Seven strictly correlated electrons in a dome-shaped dot with an exponential core

In the continuous plane, seven electrons have a density ρ that is the sum of a part ∝ exp(−2r), holding 3, and a part ∝ (1 − r²/36) for r < 6, holding 4. Pairs at distance d repel with w = 1/d. V is the least mean repulsion of any plan, a joint distribution of the 7 positions with density ρ.

Bounds on V and on integrals are rounded outwards (lower ones down, upper ones up), and percentages come from the printed numbers unless stated otherwise. The tangent's constant term is rounded down.

For a closed-form bound, project each position stereographically to a unit vector X in three dimensions, with r = 1.4 on the equator. Then 1/d = cc′/|X − X′| for c² = 2.8/(1.96 + r²). By its tangent in |X − X′|² near 1.55², 1/|X − X′| is at least 0.6991 + 0.2685 X·X′. The pair sums are squares of Σc and ΣcX less self-terms, and a mean square is at least the squared mean. With ∫ρc ≥ 5.071, ∫ρc² ≤ 4.286 and |∫ρcX| ≥ 0.54, this gives V ≥ ½[0.6991(5.071² − 4.286) + 0.2685(0.54² − 4.286)] ≥ 6.95.

Upper bounds. The mean number N(r) within r is 1, 2, … at r = 0.562, 0.999, 1.58, 2.37, 3.28, 4.25. Cut ρ into 1400 thin annuli of equal weight, deal them into 200 equally likely configurations, optimize each one's angles and rotate it at random. Placing electrons at N(r) = t, 1 + t, 2 + t, … for 0 < t < 1 gives V ≤ 7.3902, the zigzag t, 2 − t, 2 + t, 4 − t, 4 + t, … gives 7.2927, and annealing the deal gives 7.2802 (3 s).

Lower bounds. Suppose w ≥ g = u(r) + u(r′) + Σ_{l≤L} K_l(r, r′) cos lθ at all radii and mutual angles θ, where each kernel K_l is positive semidefinite. Summed over all pairs and self-pairs, its term is a sum of squared multipole moments, which average at least those of ρ (zero for l > 0). So V ≥ 6∫ρu + ½∬ρρK₀ − ½Σ∫ρK_l(r, r). A semidefinite program finds g in 18 radial splines, and interval arithmetic checks it everywhere, lowering it slightly where needed. Gaps to the best plan are relative to its repulsion:
L | unknowns | V ≥ | gap | time | g at r = r′ = 1.9
0 | 171 | 6.1075 | 16% | 3 s | 0.263
1 | 342 | 7.1190 | 2.2% | 3 s | 0.362 + 0.119 cos θ
2 | 513 | 7.2607 | 0.27% | 4 s | 0.410 + 0.186 cos θ + 0.038 cos 2θ
3 | 684 | 7.2715 | 0.12% | 6 s | 0.423 + 0.204 cos θ + 0.052 cos 2θ + 0.008 cos 3θ
4 | 855 | 7.2718 | 0.12% | 7 s | 0.423 + 0.204 cos θ + 0.051 cos 2θ + 0.008 cos 3θ
Terms of g under 0.0005 in size are left out.

So 7.2718 ≤ V ≤ 7.2802. What follows is uncertified. In the best plan, multipole fluctuations account for 9% of the unrounded gap (l = 0), 11% (l = 1), 10% (l = 2), 6% (l = 3) and 2% (l = 4). The rest is any other l, w − g on the plan's pairs, and discretization.

The bound's derivative approximates the Kantorovich potential v = δV/δρ; a trap −v would balance the repulsion. The last three columns are averages over the best plan, for an electron at r and for the count within r:
r | N(r) | ρ | v − v(5.3) | r² × outward force | distance to nearest neighbour | count's variance
0.2 | 0.19 | 1.4 | 2.89 | 0.03 | 1.1 | 0.16
0.4 | 0.61 | 0.93 | 2.73 | 0.15 | 1.1 | 0.24
0.66 | 1.24 | 0.58 | 2.45 | 0.50 | 1.1 | 0.18
0.95 | 1.90 | 0.35 | 2.11 | 1.01 | 1.2 | 0.15
1.3 | 2.56 | 0.21 | 1.75 | 1.59 | 1.4 | 0.25
1.7 | 3.18 | 0.13 | 1.41 | 2.21 | 1.6 | 0.14
2.2 | 3.80 | 0.085 | 1.06 | 2.98 | 2.1 | 0.40
2.8 | 4.48 | 0.062 | 0.746 | 3.66 | 2.4 | 0.25
3.4 | 5.13 | 0.050 | 0.499 | 4.19 | 2.8 | 0.29
4 | 5.76 | 0.040 | 0.305 | 4.62 | 3.4 | 0.20
4.7 | 6.40 | 0.027 | 0.125 | 5.03 | 3.7 | 0.24
5.3 | 6.81 | 0.016 | 0 | 5.39 | 4.0 | 0.16

How closely the rounded series for g follow w at r = r′ = 1.9:
θ | w | L = 1 | L = 2 | L = 4
15° | 2.016 | 0.477 | 0.623 | 0.670
30° | 1.017 | 0.465 | 0.590 | 0.625
45° | 0.688 | 0.446 | 0.542 | 0.562
60° | 0.526 | 0.422 | 0.484 | 0.492
75° | 0.432 | 0.393 | 0.425 | 0.426
90° | 0.372 | 0.362 | 0.372 | 0.372
105° | 0.332 | 0.331 | 0.329 | 0.332
120° | 0.304 | 0.303 | 0.298 | 0.304
150° | 0.272 | 0.259 | 0.268 | 0.272
180° | 0.263 | 0.243 | 0.262 | 0.262

Each program's dual is a relaxed pair distribution. In any plan 7 + 2⟨Σ_{i<j} cos lθ⟩ is a mean square, but these distributions need to keep it nonnegative only for l ≤ L:
l | L = 1 | L = 2 | L = 4 | plan
1 | 0.3 | 0.1 | 0.2 | 0.2
2 | −27 | 1.8 | 1.3 | 1.1
3 | 20 | −11 | 4 | 5
4 | 30 | 24 | 15 | 22
5 | −9 | −3 | 9 | 5
6 | −2.4 | 13 | 5 | 6

Some of the plan's configurations, as radii and angles from the outermost, with their repulsion before rounding:
5.5 at 0°, 4.5 at 136°, 1.9 at 224°, 1.8 at 308°, 1.6 at 46°, 0.98 at 140°, 0.14 at 310°: repulsion 7.19
4.3 at 0°, 3.9 at 90°, 3.1 at 234°, 1.7 at 157°, 1.4 at 308°, 0.83 at 52°, 0.26 at 221°: repulsion 7.25
5.0 at 0°, 3.8 at 98°, 2.5 at 273°, 2.2 at 188°, 1.1 at 3°, 0.79 at 106°, 0.35 at 250°: repulsion 7.32
5.2 at 0°, 3.4 at 97°, 2.8 at 270°, 2.1 at 184°, 1.2 at 2°, 0.64 at 103°, 0.44 at 258°: repulsion 7.31
4.5 at 0°, 3.4 at 91°, 2.9 at 272°, 2.5 at 182°, 0.96 at 1°, 0.68 at 110°, 0.52 at 245°: repulsion 7.36